From DQG towards DQG+T1+T2, one inequality at a time: PH₂⁻, (8e, 6o)

The model geometry is C2v, with these bond lengths in Å: each P–H 1.45. Angle: H1–P–H2 91°. H is the Coulomb Hamiltonian of 8 electrons in the 6 natural orbitals of a ¹A₁ CASSCF/cc-pVDZ solution, with 5 inner orbitals (3 a₁, 1 b₁, 1 b₂) kept full. This finite model is defined by its integrals in double precision, and its lower bounds say nothing about the continuum.

Orbitals (C2v labels; main atomic weights):
1 (b₁): P 3pπ
2 (a₁): on P; P 3s 80%, H 1s 11%
3 (a₁): σ(P–H); P 3p 59%, H 1s 40%
4 (b₂): σ(P–H); H 1s 57%, P 3p 42%
5 (b₂): σ*(P–H); P 3p 58%, H 1s 42%
6 (a₁): σ*(P–H); H 1s 47%, P 3p 36%

The determinant Φ with occupations |222200⟩ lies at −341.8526 hartree. E is H's lowest singlet eigenvalue, in millihartree (mEh) from there, and −E will be called the correlation energy. Starting from the DQG lower bound, how much does each short violated inequality of type T1 or T2 buy?

Energy bounds are rounded outwards (lower ones down, upper ones up). The gaps and percentages that follow come from the printed numbers.

⟨H⟩ is linear in the one- and two-electron density matrices (the moments), so its minimum under conditions that every state obeys is a lower bound, here certified in interval arithmetic. The minimizing moments are called the optimum. With annihilators a, occupations n = a†a and their total N, ⟨B†B⟩ ≥ 0 for any linear combination B of monomials aa (D), a†a† (Q) or a†a (G). For aaa (T1) or a†aa (T2), the three-electron terms cancel in ⟨B†B + BB†⟩ ≥ 0. The moments are spin-invariant, and obey the sum rules ⟨X(N − 8)⟩ = ⟨XS_z⟩ = 0 for X = 1 or a†a.

Full CI (37 ¹A₁ functions) gives a state Ψ with the leading weights |222200⟩ 0.973, |221111⟩ 0.010, |222020⟩ 0.0053, |220220⟩ 0.0030, |222002⟩ 0.0027, |220202⟩ 0.0026 and occupations 1.999, 1.996, 1.977, 1.973, 0.031, 0.023. Ψ proves E ≤ −32.5281 and is numerically exact, so a lower bound's gap to that is its own slack. DQG gives E ≥ −33.621, a gap of 3.4% of the correlation energy, and DQG+T1+T2 gives E ≥ −32.5317 (0.011%, in 0.3 s). Each step below finds a few monomials that expose a violation in the last optimum, imposes the condition on all their combinations (a small block of its matrix), and minimizes again. Progress is given as a share of the way from DQG to DQG+T1+T2. Moments are uncertified, and those of the DQG optimum include the occupations 1.998, 1.995, 1.977, 1.972, 0.033, 0.024.

Step 1. The optimum violates T2 on orbitals 3, 4 [σ(P–H)] and 5, 6 [σ*(P–H)]. Take B₁ = a†₅↓a₆↑a₄↑ and B₂ = a†₆↓a₆↑a₃↑ (braces are anticommutators).
rounded mean of | Ψ | DQG
{B₁†, B₁} = n₄↑(1−n₅↓)n₆↑ + (1−n₄↑)n₅↓(1−n₆↑) = n₅↓ − n₄↑n₅↓ + n₄↑n₆↑ − n₅↓n₆↑ | 0.0089 | 0.0097
{B₂†, B₂} = n₃↑n₆↑(1−n₆↓) + (1−n₃↑)(1−n₆↑)n₆↓ | 0.0053 | 0.0042
{B₁†, B₂} = −[n₆↑ + (1−n₆↑)]a†₄↑a†₆↓a₅↓a₃↑ = −a†₄↑a†₆↓a₅↓a₃↑ | −0.0064 | −0.0069
In the last column the cross term's size exceeds the Cauchy–Schwarz limit √(0.0097×0.0042) = 0.0064. For B = 2B₁ + 3B₂, ⟨B†B + BB†⟩ = 4×0.0097 + 9×0.0042 − 12×0.0069 = −0.0062, against 0.0065 in Ψ. Then E ≥ −33.536, up by 0.085, and 7.8% of the way.

Step 2. The optimum violates T2 on orbitals 2 [on P] and 3, 4 [σ(P–H)]. Take B₁ = a†₄↓a₃↑a₂↑ and B₂ = a†₃↓a₄↑a₂↑.
rounded mean of | Ψ | after step 1
{B₁†, B₁} = n₂↑n₃↑(1−n₄↓) + (1−n₂↑)(1−n₃↑)n₄↓ = n₄↓ + n₂↑n₃↑ − n₂↑n₄↓ − n₃↑n₄↓ | 0.00801 | 0.00793
{B₂†, B₂} = n₂↑(1−n₃↓)n₄↑ + (1−n₂↑)n₃↓(1−n₄↑) | 0.00564 | 0.00435
{B₁†, B₂} = −[n₂↑ + (1−n₂↑)]a†₃↑a†₃↓a₄↓a₄↑ = −a†₃↑a†₃↓a₄↓a₄↑ | −0.00666 | −0.00618
In the last column the cross term's size exceeds the Cauchy–Schwarz limit √(0.00793×0.00435) = 0.00587. For B = 2B₁ + 3B₂, ⟨B†B + BB†⟩ = 4×0.00793 + 9×0.00435 − 12×0.00618 = −0.00329, against 0.00288 in Ψ. Then E ≥ −33.517, up by 0.019, and 9.5% of the way.

Step 3. The optimum violates T2 on orbitals 3, 4 [σ(P–H)] and 5, 6 [σ*(P–H)]. Take B₁ = a†₅↓a₆↑a₄↑, B₂ = a†₆↓a₆↑a₃↑ and B₃ = a†₅↓a₆↑a₅↑.
rounded mean of | Ψ | after step 2
{B₁†, B₁} = n₄↑(1−n₅↓)n₆↑ + (1−n₄↑)n₅↓(1−n₆↑) = n₅↓ − n₄↑n₅↓ + n₄↑n₆↑ − n₅↓n₆↑ | 0.00888 | 0.00910
{B₂†, B₂} = n₃↑n₆↑(1−n₆↓) + (1−n₃↑)(1−n₆↑)n₆↓ | 0.00532 | 0.00522
{B₃†, B₃} = n₅↑(1−n₅↓)n₆↑ + (1−n₅↑)n₅↓(1−n₆↑) | 0.00001 | 0.00013
{B₁†, B₂} = −[n₆↑ + (1−n₆↑)]a†₄↑a†₆↓a₅↓a₃↑ = −a†₄↑a†₆↓a₅↓a₃↑ | −0.00642 | −0.00689
{B₁†, B₃} = [(1−n₅↓)n₆↑ − n₅↓(1−n₆↑)]a†₄↑a₅↑ = −(n₅↓ − n₆↑)a†₄↑a₅↑ | 0.00005 | 0.00035
{B₂†, B₃} = −[n₆↑ + (1−n₆↑)]a†₃↑a†₅↓a₆↓a₅↑ = −a†₃↑a†₅↓a₆↓a₅↑ | −0.00004 | 0.00019
For B = 2B₁ + 3B₂ − 3B₃, the last column gives ⟨B†B + BB†⟩ = 4×0.00910 + 9×0.00522 + 9×0.00013 − 12×0.00689 − 12×0.00035 − 18×0.00019 = −0.00575, against 0.00657 in Ψ. Then E ≥ −33.483, up by 0.034, and 13% of the way.

Step 4. The optimum violates T2 on orbitals 2 [on P], 3, 4 [σ(P–H)] and 5, 6 [σ*(P–H)]. Take B₁ = a†₅↓a₆↑a₄↑, B₂ = a†₅↓a₅↑a₂↑ and B₃ = a†₆↓a₆↑a₃↑, with {B₂†, B₃} = 0.
rounded mean of | Ψ | after step 3
{B₁†, B₁} = n₄↑(1−n₅↓)n₆↑ + (1−n₄↑)n₅↓(1−n₆↑) = n₅↓ − n₄↑n₅↓ + n₄↑n₆↑ − n₅↓n₆↑ | 0.00888 | 0.00908
{B₂†, B₂} = n₂↑n₅↑(1−n₅↓) + (1−n₂↑)(1−n₅↑)n₅↓ | 0.00522 | 0.00521
{B₃†, B₃} = n₃↑n₆↑(1−n₆↓) + (1−n₃↑)(1−n₆↑)n₆↓ | 0.00532 | 0.00513
{B₁†, B₂} = [(1−n₅↓) + n₅↓]a†₄↑a†₆↑a₅↑a₂↑ = a†₄↑a†₆↑a₅↑a₂↑ | 0.00130 | 0.00186
{B₁†, B₃} = −[n₆↑ + (1−n₆↑)]a†₄↑a†₆↓a₅↓a₃↑ = −a†₄↑a†₆↓a₅↓a₃↑ | −0.00642 | −0.00682
For B = 3B₁ − B₂ + 4B₃, the last column gives ⟨B†B + BB†⟩ = 9×0.00908 + 0.00521 + 16×0.00513 − 6×0.00186 − 24×0.00682 = −0.00583, against 0.00838 in Ψ. Then E ≥ −33.404, up by 0.079, and 20% of the way.

Step 5. The optimum violates T2 on orbitals 2 [on P] and 3, 4 [σ(P–H)]. Take B₁ = a†₃↓a₄↑a₂↑, B₂ = a†₂↓a₄↑a₃↑ and B₃ = a†₃↓a₄↑a₃↑.
rounded mean of | Ψ | after step 4
{B₁†, B₁} = n₂↑(1−n₃↓)n₄↑ + (1−n₂↑)n₃↓(1−n₄↑) = n₃↓ − n₂↑n₃↓ + n₂↑n₄↑ − n₃↓n₄↑ | 0.00564 | 0.00441
{B₂†, B₂} = (1−n₂↓)n₃↑n₄↑ + n₂↓(1−n₃↑)(1−n₄↑) | 0.00143 | 0.00181
{B₃†, B₃} = n₃↑(1−n₃↓)n₄↑ + (1−n₃↑)n₃↓(1−n₄↑) | 0.00056 | 0.00069
{B₁†, B₂} = −[n₄↑ + (1−n₄↑)]a†₂↑a†₂↓a₃↓a₃↑ = −a†₂↑a†₂↓a₃↓a₃↑ | −0.00256 | −0.00285
{B₁†, B₃} = [(1−n₃↓)n₄↑ − n₃↓(1−n₄↑)]a†₂↑a₃↑ = −(n₃↓ − n₄↑)a†₂↑a₃↑ | 0.00024 | 0.00003
{B₂†, B₃} = −[n₃↑n₄↑ − (1−n₃↑)(1−n₄↑)]a†₃↓a₂↓ = (1 − n₃↑ − n₄↑)a†₃↓a₂↓ | −0.00040 | −0.00048
For B = B₁ + 2B₂ + B₃, the last column gives ⟨B†B + BB†⟩ = 0.00441 + 4×0.00181 + 0.00069 − 4×0.00285 + 2×0.00003 − 4×0.00048 = −0.00092, against 0.00056 in Ψ. Then E ≥ −33.400, up by 0.004, and 20% of the way.

Step 6. The optimum violates T2 on orbitals 2 [on P] and 3, 4 [σ(P–H)]. Take B₁ = a†₄↓a₄↑a₃↑ and B₂ = a†₂↓a₃↑a₂↑.
rounded mean of | Ψ | after step 5
{B₁†, B₁} = n₃↑n₄↑(1−n₄↓) + (1−n₃↑)(1−n₄↑)n₄↓ = n₄↓ + n₃↑n₄↑ − n₃↑n₄↓ − n₄↑n₄↓ | 0.00009 | 0.00001
{B₂†, B₂} = n₂↑(1−n₂↓)n₃↑ + (1−n₂↑)n₂↓(1−n₃↑) | 0.00008 | 0.00001
{B₁†, B₂} = −[n₃↑ + (1−n₃↑)]a†₂↓a†₄↑a₄↓a₂↑ = −a†₂↓a†₄↑a₄↓a₂↑ | 0.00008 | 0.00010
In the last column the cross term's size exceeds the Cauchy–Schwarz limit √(0.00001×0.00001) = 0.00001. For B = B₁ − B₂, ⟨B†B + BB†⟩ = 0.00001 + 0.00001 − 2×0.00010 = −0.00018, against 0.00001 in Ψ. Then E ≥ −33.384, up by 0.016, and 22% of the way.

Step 7. The optimum violates T2 on orbitals 2 [on P] and 3, 4 [σ(P–H)]. Take B₁ = a†₄↓a₃↑a₂↑, B₂ = a†₃↓a₄↑a₂↑ and B₃ = a†₃↓a₄↑a₃↑.
rounded mean of | Ψ | after step 6
{B₁†, B₁} = n₂↑n₃↑(1−n₄↓) + (1−n₂↑)(1−n₃↑)n₄↓ = n₄↓ + n₂↑n₃↑ − n₂↑n₄↓ − n₃↑n₄↓ | 0.00801 | 0.00791
{B₂†, B₂} = n₂↑(1−n₃↓)n₄↑ + (1−n₂↑)n₃↓(1−n₄↑) | 0.00564 | 0.00442
{B₃†, B₃} = n₃↑(1−n₃↓)n₄↑ + (1−n₃↑)n₃↓(1−n₄↑) | 0.00056 | 0.00056
{B₁†, B₂} = −[n₂↑ + (1−n₂↑)]a†₃↑a†₃↓a₄↓a₄↑ = −a†₃↑a†₃↓a₄↓a₄↑ | −0.00666 | −0.00591
{B₁†, B₃} = [n₃↑ + (1−n₃↑)]a†₂↑a†₃↓a₄↓a₄↑ = a†₂↑a†₃↓a₄↓a₄↑ | −0.00055 | −0.00069
{B₂†, B₃} = [(1−n₃↓)n₄↑ − n₃↓(1−n₄↑)]a†₂↑a₃↑ = −(n₃↓ − n₄↑)a†₂↑a₃↑ | 0.00024 | 0.00010
For B = 3B₁ + 4B₂ + 2B₃, the last column gives ⟨B†B + BB†⟩ = 9×0.00791 + 16×0.00442 + 4×0.00056 − 24×0.00591 − 12×0.00069 + 16×0.00010 = −0.00437, against 0.00197 in Ψ. Then E ≥ −33.371, up by 0.013, and 23% of the way.

Step 8. The optimum violates T2 on orbitals 3, 4 [σ(P–H)] and 5, 6 [σ*(P–H)]. Take B₁ = a†₅↓a₆↑a₃↑, B₂ = a†₆↓a₆↑a₄↑ and B₃ = a†₆↓a₆↑a₅↑.
rounded mean of | Ψ | after step 7
{B₁†, B₁} = n₃↑(1−n₅↓)n₆↑ + (1−n₃↑)n₅↓(1−n₆↑) = n₅↓ − n₃↑n₅↓ + n₃↑n₆↑ − n₅↓n₆↑ | 0.00683 | 0.00501
{B₂†, B₂} = n₄↑n₆↑(1−n₆↓) + (1−n₄↑)(1−n₆↑)n₆↓ | 0.00510 | 0.00494
{B₃†, B₃} = n₅↑n₆↑(1−n₆↓) + (1−n₅↑)(1−n₆↑)n₆↓ | 0.00001 | 0.00003
{B₁†, B₂} = −[n₆↑ + (1−n₆↑)]a†₃↑a†₆↓a₅↓a₄↑ = −a†₃↑a†₆↓a₅↓a₄↑ | −0.00524 | −0.00441
{B₁†, B₃} = −[n₆↑ + (1−n₆↑)]a†₃↑a†₆↓a₅↓a₅↑ = −a†₃↑a†₆↓a₅↓a₅↑ | 0.00010 | −0.00002
{B₂†, B₃} = [n₆↑(1−n₆↓) − (1−n₆↑)n₆↓]a†₄↑a₅↑ = (n₆↑ − n₆↓)a†₄↑a₅↑ | −0.00011 | −0.00045
For B = B₁ + B₂ + 2B₃, the last column gives ⟨B†B + BB†⟩ = 0.00501 + 0.00494 + 4×0.00003 − 2×0.00441 − 4×0.00002 − 4×0.00045 = −0.00063, against 0.00145 in Ψ. Then E ≥ −33.368, up by 0.003, and 23% of the way.

Some later steps, taken in the same way:
step | type | the block's lowest eigenvalue | E ≥ | of the way | gap over −E
10 | T2 | −0.00013 | −33.354 | 25% | 2.5%
15 | T2 | −0.00014 | −33.287 | 31% | 2.3%
20 | T2 | −0.000029 | −33.265 | 33% | 2.3%
30 | T2 | −0.000018 | −33.207 | 38% | 2.1%
40 | T2 | −0.000020 | −33.178 | 41% | 2.0%

At step 10, withdrawing the block of step 1, 2, 3, 4, 5, 6, 7 or 8 would cost under 0.001, under 0.001, 0.023, 0.064, under 0.001, 0.011, 0.021 or 0.007 mEh. After step 40, the whole matrices still have an eigenvalue of −0.00054 in T1 and −0.00096 in T2.